Temple's bound by hand for the lowest S level of charges −3, −1, +7 with masses 4, 1, 20

Particles 1, 2 and 3 have charges −3, −1, +7 and masses 4, 1, 20, and move in continuous space. With ħ = 1,
H = p₁²/8 + p₂²/2 + p₃²/40 − 21/r₁ − 7/r₂ + 3/r₁₂,
where r₁ and r₂ are measured from particle 3 and p₃ = −p₁ − p₂.
The S sector has L = 0 and even parity. Its continuum starts at E∞ = −735, the 1s energy of the pair (1, 3), whose reduced mass is 10/3. Enclose its lowest level E₁ with a single exponential, relative to the binding energy B = E∞ − E₁.

Bounds are rounded outwards (lower ones down, upper ones up). Gaps and the final percentages come from the printed numbers.

Removing the recoil. Particle 3's kinetic energy and a share of particle 1's attraction form a hydrogenic problem, so p₃²/40 − 3.5/r₁ ≥ −20 × 3.5²/2. That leaves an atom with a fixed centre:
H ≥ H′ = p₁²/8 + p₂²/2 − 17.5/r₁ − 7/r₂ + 3/r₁₂ − 122.5

The next level. Removing the positive term 3/r₁₂ lowers the first levels to −759.5 (1s1s), −741.125 (1s2s) and −737.722… (1s3s). On 1s1s and 1s2s, r₁₂ has the matrix D ≈ [0.2157, −0.07952; −0.07952, 0.8575], and by Cauchy–Schwarz 1/r₁₂ is at least the operator that is D⁻¹ on them and 0 elsewhere (Bazley's projection). Adding 3D⁻¹ to their energies gives [−745.099, 1.335; 1.335, −737.503], with eigenvalues −745.327 and −737.275. 1s3s and the higher states stay put, so, rounding down, E₂ ≥ −737.73. With no level in between, (H − E₁)(H + 737.73) ≥ 0, which is Temple's E₁ ≥ ⟨H⟩ − σ²/(−737.73 − ⟨H⟩) for a state with ⟨H⟩ < −737.73 and variance σ².

An uncorrelated function. Take φ = exp(−70r₁ − 1.6r₂), with θᵢ the angle at particle i:
Hφ/φ = −736.344 − 5.32/r₂ + 3/r₁₂ − 5.6 cos θ₃.
Here ⟨1/r₂⟩ = 1.6, ⟨1/r₁₂⟩ ≈ 1.5984 and ⟨cos θ₃⟩ = 0, so ⟨H⟩ ≈ −736.3440 − 8.5120 + 4.7952 = −740.0608, which rounds up to −740.06. Also ⟨1/r₁₂²⟩ ≈ 5.0875, ⟨1/r₂²⟩ = 5.12, ⟨1/(r₂r₁₂)⟩ ≈ 4.9497, ⟨cos² θ₃⟩ = 1/3 and ⟨cos θ₃/r₁₂⟩ ≈ 0.034174. The covariances of 1/r₂, 1/r₁₂ and cos θ₃ are
[2.5600, 2.3923, 0; 2.3923, 2.5326, 0.034174; 0, 0.034174, 0.33333].
Weighted by the coefficients in Hφ/φ, the diagonal gives 72.454 + 22.793 + 10.453 and the cross terms −77.510, so σ² ≈ 28.19. Subtracting 28.19/2.33 gives −752.16 ≤ E₁ ≤ −740.06.

A correlated function. Take φ = exp(−70r₁ − 1.4r₂ − 0.25r₁₂):
Hφ/φ ≈ −736.06806 − 5.53/r₂ + 3.3125/r₁₂ − 4.375 cos θ₁ − 0.35 cos θ₂ − 4.9 cos θ₃.
Here ⟨1/r₂⟩ ≈ 1.64974, ⟨1/r₁₂⟩ ≈ 1.64853, ⟨cos θ₁⟩ ≈ 0.0199790, ⟨cos θ₂⟩ ≈ 0.998952 and ⟨cos θ₃⟩ ≈ 0.00356768, so ⟨H⟩ ≈ −736.06806 − 9.12306 + 5.46076 − 0.08741 − 0.34963 − 0.01748 = −740.18488, which rounds up to −740.184. The covariances of 1/r₂, 1/r₁₂, cos θ₁, cos θ₂ and cos θ₃ are
[2.7178, 2.5387, 0.036268, −0.0076275, −2.7241e-5; 2.5387, 2.6965, −1.5136e-4, −0.0075678, 0.036268; 0.036268, −1.5136e-4, 0.33327, −1.0811e-4, −0.33274; −0.0076275, −0.0075678, −1.0811e-4, 8.7243e-5, −1.0896e-4; −2.7241e-5, 0.036268, −0.33274, −1.0896e-4, 0.33335].
Weighted by the coefficients in Hφ/φ, the diagonal gives 83.113 + 29.588 + 6.379 + 0.00001 + 8.004 and the cross terms −106.707, so σ² ≈ 20.38. Subtracting 20.38/2.454 gives −748.49 ≤ E₁ ≤ −740.184.

For scale, a separate calculation with 111 Hylleraas terms gives −742.7352 ≤ E₁ ≤ −742.7330, whose upper end gives B ≈ 7.73. These are several choices of exp(−αr₁ − βr₂ + γr₁₂), some tuned on a coarse grid:
choice | α, β, γ | E₁ ≤ | σ² | E₁ ≥ | gap/B
hydrogenic | 70, 20/3, 0 | −738.622 | 477 | −1274 | 69
tuned for ⟨H⟩ at γ = 0 | 70, 3.8, 0 | −742.677 | 77.8 | −758.41 | 2.0
tuned for Temple at γ = 0 | 70, 1.6, 0 | −740.06 | 28.19 | −752.16 | 1.6
tuned for ⟨H⟩ | 70, 3.4, −0.5 | −742.72 | 48.03 | −752.35 | 1.2
tuned for Temple | 70, 1.4, −0.25 | −740.184 | 20.38 | −748.49 | 1.1
exact cusps | 70, 20/3, 2.4 | −741.267 | 1406.7 | −1139 | 51

One more term, ψ = (1 + t f) exp(−70r₁ − 1.4r₂ − 0.25r₁₂), with t chosen for the lower bound:
f | t | E₁ ≤ | σ² | E₁ ≥ | gap/B
r₂² | 0.04 | −740.018 | 19.3 | −748.46 | 1.1
The table leaves out f = r₁₂, r₁₂², r₁r₂ cos θ₃, (r₁ − r₂)², r₁r₂, r₁, r₂ and (r₁₂ − r₂), each of which removes under 3% of the lower bound's error. For f = r₂², in Lehmann's form, E₁ ≥ −737.73 + ‖(H + 737.73)ψ‖²/⟨ψ|H + 737.73|ψ⟩ ≈ −737.73 − (26.40 + 9.729t + 20.44t²)/(2.455 + 1.257t − 2.485t²), which at t = 0.04 is at least −748.46.

Measured from −742.7330, that function's upper bound is 35% of B higher and its lower bound 74% lower, against 220% without repulsion. Bazley's small matrix itself gives E₁ ≥ −745.33, which is 34% lower, and so beats every Temple bound from these one- and two-term functions.